Zero-point isotope shift between ¹³⁹La⁷⁹Br and ¹³⁹La⁸¹Br

The ¹Σ⁺ state of ¹³⁹La⁷⁹Br, not rotating, is modelled in cm⁻¹ on the whole line by

H = −0.482354 d²/dx² + V, V = 28560y² + 100y³ + 1900y⁴ − 600y⁵, y = 1 − e⁻ˣ < 1.

Here x = 1.2(r − 2.709) for a bond length r in Å, and the reduced mass 50.3261 u gives the kinetic coefficient K = 0.482354. V was fitted to CCSD(T)/def2-TZVPP energies from 2.47 to 3.04 Å (rms error 0.8 cm⁻¹ about its unrounded minimum) and made to keep a single well outside that range; the rounded numbers define H.

For ¹³⁹La⁸¹Br (reduced mass 51.1312 u) V is the same and K = 0.474759. With E(K) the lowest eigenvalue, bound Δ = E(0.482354) − E(0.474759), and the rms spread of r in ¹³⁹La⁷⁹Br. All claims are about this model, not about experiment.

Bounds, including derived ones and any figure marked "at least", are rounded outwards (lower ones down, upper ones up). Percentages of Δ come from the printed bounds, and ⟨V⟩ is the printed upper bound less the kinetic energy.

Sturm's theorem gives V ≥ 28567(y + 4×10⁻⁶)² − 0.01, a Morse curve, so at each K used below

E(K) ≥ 1.000004√(28567K) − K/4 − 0.01.

This is 117.2555 for ¹³⁹La⁷⁹Br and 116.3296 for ¹³⁹La⁸¹Br. The state exp(−px − be⁻ˣ) has kinetic energy Kp/2. For ¹³⁹La⁷⁹Br, p = 242.9 and b = 243.4 give 58.5818933 and ⟨V⟩ ≈ 58.6933261, so E ≤ 117.2752194, with energy variance 0.002661. For ¹³⁹La⁸¹Br, p = 244.9 and b = 245.4 give 58.1342396 and ⟨V⟩ ≈ 58.2147801, so E ≤ 116.3490197, with energy variance 0.002714. From V ≥ 28600y² − 1, the next levels are at least 350.2 and 347.5. Temple's inequality subtracts 0.002661/232.92 and 0.002714/231.15, leaving the lower bounds 117.2752079 and 116.3490079.

Subtracting gives 0.906 ≤ Δ ≤ 0.946 with the Morse bound. But H is linear in K, so E(K) is concave, and the slope Δ/0.007595 lies between those of chords reaching a distance h further out on either side, to fictitious masses. Errors in E are then multiplied by 0.007595/h, while curvature costs more as h grows. With h = 0.02, the Morse formula gives E(0.502354) ≥ 119.6594 and E(0.454759) ≥ 113.8552, so

(119.6594 − 117.2752194)/0.02 ≤ Δ/0.007595 ≤ (116.3490197 − 113.8552)/0.02, or 0.905 ≤ Δ ≤ 0.948.

The table repeats this with three grades of bound on E, each also calculated at the fictitious masses. The last multiplies the trial state by a sextic in y (4 ms per mass), which gives [117.2752140, 117.2752141] and [116.3490145, 116.3490146] for the two real ones.

Δ from | Morse | Temple | Temple, 7 functions
subtraction | [0.906, 0.946] | [0.926188, 0.926212] | [0.9261994, 0.9261996]
h = 0.2 | [0.84, 1.06] | [0.84, 1.06] | [0.84, 1.06]
h = 0.07 | [0.888, 0.969] | [0.891, 0.968] | [0.891, 0.968]
h = 0.02 | [0.905, 0.948] | [0.913, 0.940] | [0.913, 0.940]
h = 0.005 | [0.889, 0.962] | [0.920, 0.933] | [0.920, 0.933]
h = 0.0009 | [0.75, 1.10] | [0.9220, 0.9305] | [0.9221, 0.9304]

With the Morse bound, subtraction (4.3% of Δ) beats the best chords (4.6%, at h = 0.02). With Temple's, subtraction (0.0026% of Δ) beats the best chords (0.92%, at h = 0.0009). With 7 functions, subtraction (2.2×10⁻⁵% of Δ) beats the best chords (0.90%, at h = 0.0009). The table's best ends give 0.9261994 ≤ Δ ≤ 0.9261996 cm⁻¹. The harmonic rule √28560·(√0.482354 − √0.474759) = 0.927713 is too high by at least 0.0015; less the Morse term 0.007595/4 it is 0.925814, too low by at least 0.00038.

The slope dE/dK is ⟨−d²/dx²⟩. Chords to K = 0.482354 ± 0.0005, with 11 functions, put it between 121.434 and 121.498, so Heisenberg's inequality gives Var x ≥ 1/(4·121.498). In the other direction, the sum rule Σₙ(Eₙ − E₀)|x₀ₙ|² = 0.482354 gives Var x ≤ 0.482354/(E₁ − E₀). From V ≥ 28600y² − 1, E₂ ≥ 583, and Lehmann's method with 10 functions proves E₁ − E₀ ≥ 233.878. Dividing by the scale 1.2 Å⁻¹, the rms spread of r in ¹³⁹La⁷⁹Br lies in [3.7801, 3.7845] pm. A grid solution has 3.7825 pm, with 0.20% of the sum rule beyond n = 1 (both uncertified). The harmonic value 3.77751 pm is too low by at least 0.0025 pm.

Gaps and ratios use the printed bounds unless stated. Intermediate decimals and uncertified values are each rounded from full precision.